A two-dimensional exciton with Rashba coupling in both bands

In effective atomic units, H = ½p² + (σ_xp_y − σ_yp_x) − 0.4(τ_xp_y − τ_yp_x) − 1/r describes the relative motion at zero total momentum, with Pauli matrices σ and τ for the two carriers and no exchange. Enclose E, the lowest level with J_z = L_z + (σ_z + τ_z)/2 = 2, in the 2D continuum.

Bounds are rounded outwards (lower ones down, upper ones up), and each ε up to which W ≥ 0 is proved is rounded down. Gaps and percentages come from the printed numbers.

Without the attraction, H₀ has the lowest band ½p² − √((1.4p_y)² + (1.4p_x)²). Its minimum is at |p| = 1.4, where the energy is E₀ = −1.4²/2 = −0.98.

Absorbing the coupling into a matrix gauge field costs at most (1.96 + 1.96)/2, so the diamagnetic inequality gives E ≥ −2 − 1.96 = −3.96. Giving 0.16p² to the attraction puts its lowest level in this sector, n = 3/2, at −(2/9)/0.32. Then the band of H₀ − 0.16p² starts at −1.4²/1.36 = −49/34. Together, E ≥ −2.1357. From above, the trial function r e^(−λr) with n, m, spin = 3/2, 1, ↑↑ has ⟨H⟩ = 0.5λ² − (2/3)λ, and λ = 0.67 gives E ≤ −0.2222.

To prove E ≥ ε, show that H − ε has no negative eigenvalue. For a share t of the kinetic energy, write H − ε = [t(p² + λ²)/2 − 1/r] + W. The bracket is diagonal in the Sturmians, which are Coulomb functions with the common exponent λ and ⟨1/r⟩ = 1. Its entries are tλn − 1, with n = radial nodes + |m| + ½, so only the first few are negative. If W ≥ 0, then W ≥ WP(PWP)⁻¹PW for any projector P (Aronszajn), and with P on a few Sturmians that leaves a finite matrix. For one function φ, with w = ⟨s, Wφ⟩ on each Sturmian s, the determinant changes sign, so that one negative eigenvalue is lifted, if ⟨φ, Wφ⟩ + Σw²/(tλn − 1) < 0. Sturmians left out of a table have w = 0.

Take t = 0.28, λ = 1.8 and ε = −1.82. Then the band of H₀ − 0.14p² starts at −1.4²/1.44 = −49/36. That is at least ε + tλ²/2 = −1.3664, so W ≥ 0. For the single Sturmian φ with n, m, spin = 3/2, 1, ↑↑,
  Wφ = [1.944/r + 0.2 + (σ_xp_y − σ_yp_x) − 0.4(τ_xp_y − τ_yp_x)]φ.
The table has each operator's element between s and φ at λ = 1. By scaling, w is their sum with the weights 0.2/1.8 ≈ 0.11111, 1 and −0.4, plus 1.944 for s = φ.
s (n, m, spin) | overlap | σ_xp_y − σ_yp_x | τ_xp_y − τ_yp_x | w | tλn − 1 | w²/(tλn − 1)
3/2, 1, ↑↑ | 3/2 | 0 | 0 | 2.111 | −0.244 | −18.26
5/2, 1, ↑↑ | −√3/2 | 0 | 0 | −0.09622 | 0.26 | 0.03561
5/2, 2, ↑↓ | 0 | 0 | √3 | −0.6928 | 0.26 | 1.846
5/2, 2, ↓↑ | 0 | √3 | 0 | 1.732 | 0.26 | 11.54
The last column and ⟨φ, Wφ⟩ = 2.111 add up to −2.7 < 0. That lifts the bracket's only negative entry, so E ≥ −1.82.

A mixture φ = Σ c·s does better, at t = 0.21, λ = 2 and ε = −1.681. Then the band of H₀ − 0.105p² starts at −1.4²/1.58 = −98/79. That covers ε + tλ²/2 = −1.261. With ⟨X⟩ for ⟨s, Xφ⟩ at λ = 2,
  w = ⟨s, Wφ⟩ = 1.58·n·c − 0.319⟨1⟩ + ⟨σ_xp_y − σ_yp_x⟩ − 0.4⟨τ_xp_y − τ_yp_x⟩.
s (n, m, spin) | c | ⟨1⟩ | ⟨σ_xp_y − σ_yp_x⟩ | ⟨τ_xp_y − τ_yp_x⟩ | w | tλn − 1 | w²/(tλn − 1)
3/2, 1, ↑↑ | 20 | 15.43 | −15.59 | 5.196 | 24.81 | −0.37 | −1664
5/2, 1, ↑↑ | −1 | −9.910 | 0 | 0 | −0.7887 | 0.05 | 12.44
5/2, 2, ↑↓ | 3 | 3.750 | 0 | 34.64 | −3.202 | 0.05 | 205.1
5/2, 2, ↓↑ | −9 | −11.25 | 34.64 | 0 | 2.679 | 0.05 | 143.5
7/2, 1, ↑↑ | 0 | 0.7071 | 6.364 | −2.121 | 6.987 | 0.47 | 103.9
7/2, 2, ↑↓ | 0 | −1.677 | 0 | −2.236 | 1.429 | 0.47 | 4.3
7/2, 2, ↓↑ | 0 | 5.031 | −2.236 | 0 | −3.841 | 0.47 | 31.39
7/2, 3, ↓↓ | 0 | 0 | 8.216 | −24.65 | 18.08 | 0.47 | 695.5
Here Σ cw = 463.3 and the last column sums to −467.9. Their total is negative, so E ≥ −1.681.

Now P takes all Sturmians with n ≤ N. The upper bound is Rayleigh–Ritz's in the same shells, with its own λ, and both are checked in interval arithmetic.
N | functions | λ | t | lower | upper | gap/binding | seconds, given λ
3/2 | 1 | 1.9 | 0.26 | −1.80 | −0.2 | 2.7 | 0.008
5/2 | 4 | 1.8 | 0.234 | −1.662 | −1.13 | 0.89 | 0.009
7/2 | 8 | 1.8 | 0.218 | −1.611 | −1.523 | 0.15 | 0.009
11/2 | 16 | 1.8 | 0.21 | −1.5827 | −1.5741 | 0.014 | 0.008
15/2 | 24 | 1.8 | 0.209 | −1.57967 | −1.57890 | 0.0013 | 0.01
21/2 | 36 | 1.8 | 0.209 | −1.5793845 | −1.579366 | 3.1e-5 | 0.01
29/2 | 52 | 1.8 | 0.209 | −1.579378015 | −1.579377917 | 1.6e-7 | 0.01
The binding energy obeys 0.599377917 ≤ E₀ − E ≤ 0.599378015, and relative gaps use its lower end. The earlier lower bounds fall short of the best upper one by 397% (diamagnetic inequality), 93% (shared kinetic energy), 40% (one-function projection) and 17% (mixture).

Perturbation theory from −2/9 adds −2.32 (|m| = 2) at second order. Its total, −2.542, is below the best lower bound by 161% of the binding energy.

At N = 21/2 and λ = 1.8, a small t leaves more Sturmians with tλn < 1, and a large t makes W ≥ 0 fail sooner:
t | 1/(tλ) | W ≥ 0 is proved up to ε = | lower
0.02 | 27.8 | −1.0324 | none found
0.05 | 11.1 | −1.1126 | −1.73
0.1 | 5.56 | −1.2509 | −1.579451
0.209 | 2.66 | −1.5776 | −1.5793845
0.41 | 1.36 | −2.3253 | −2.326

The best Ritz function's moments (uncertified), with the first trial's in brackets, are ⟨1/r⟩ ≈ 0.785 (0.447), ⟨r⟩ ≈ 1.58 (2.99), ⟨σ_xp_y − σ_yp_x⟩ ≈ −1.70 (0), ⟨τ_xp_y − τ_yp_x⟩ ≈ 1.67 (0), ⟨σ_z⟩ ≈ 0.0917 (1.00) and ⟨σ·τ⟩ ≈ −0.908 (1.00). The weights of abs(m) = 1, 2 and 3 are 0.3363, 0.4790 and 0.1847.

Other levels, bounded the same way:
sector | level | lower | upper | level − E ≥ | ≤
J_z = 0, even mirror parity | 1 | −2.34023 | −2.34022 | −0.76086 | −0.76084
J_z = 0, odd mirror parity | 1 | −3.61932 | −3.61917 | −2.03995 | −2.03979
J_z = 1 | 1 | −3.15430 | −3.15429 | −1.57493 | −1.57491

The sector's lowest level of H + g(σ_xp_y − σ_yp_x) is concave in g, and its slope is the mean ⟨σ_xp_y − σ_yp_x⟩. So the chords between lower bounds at ±g and E ≤ −1.579377917 enclose that mean.
g | lower at g | lower at −g | mean ≥ | ≤
0.3 | −2.134339307 | −1.111607836 | −1.85 | −1.55
0.03 | −1.630954451 | −1.528672840 | −1.720 | −1.690
0.003 | −1.584496455 | −1.574268306 | −1.7062 | −1.7032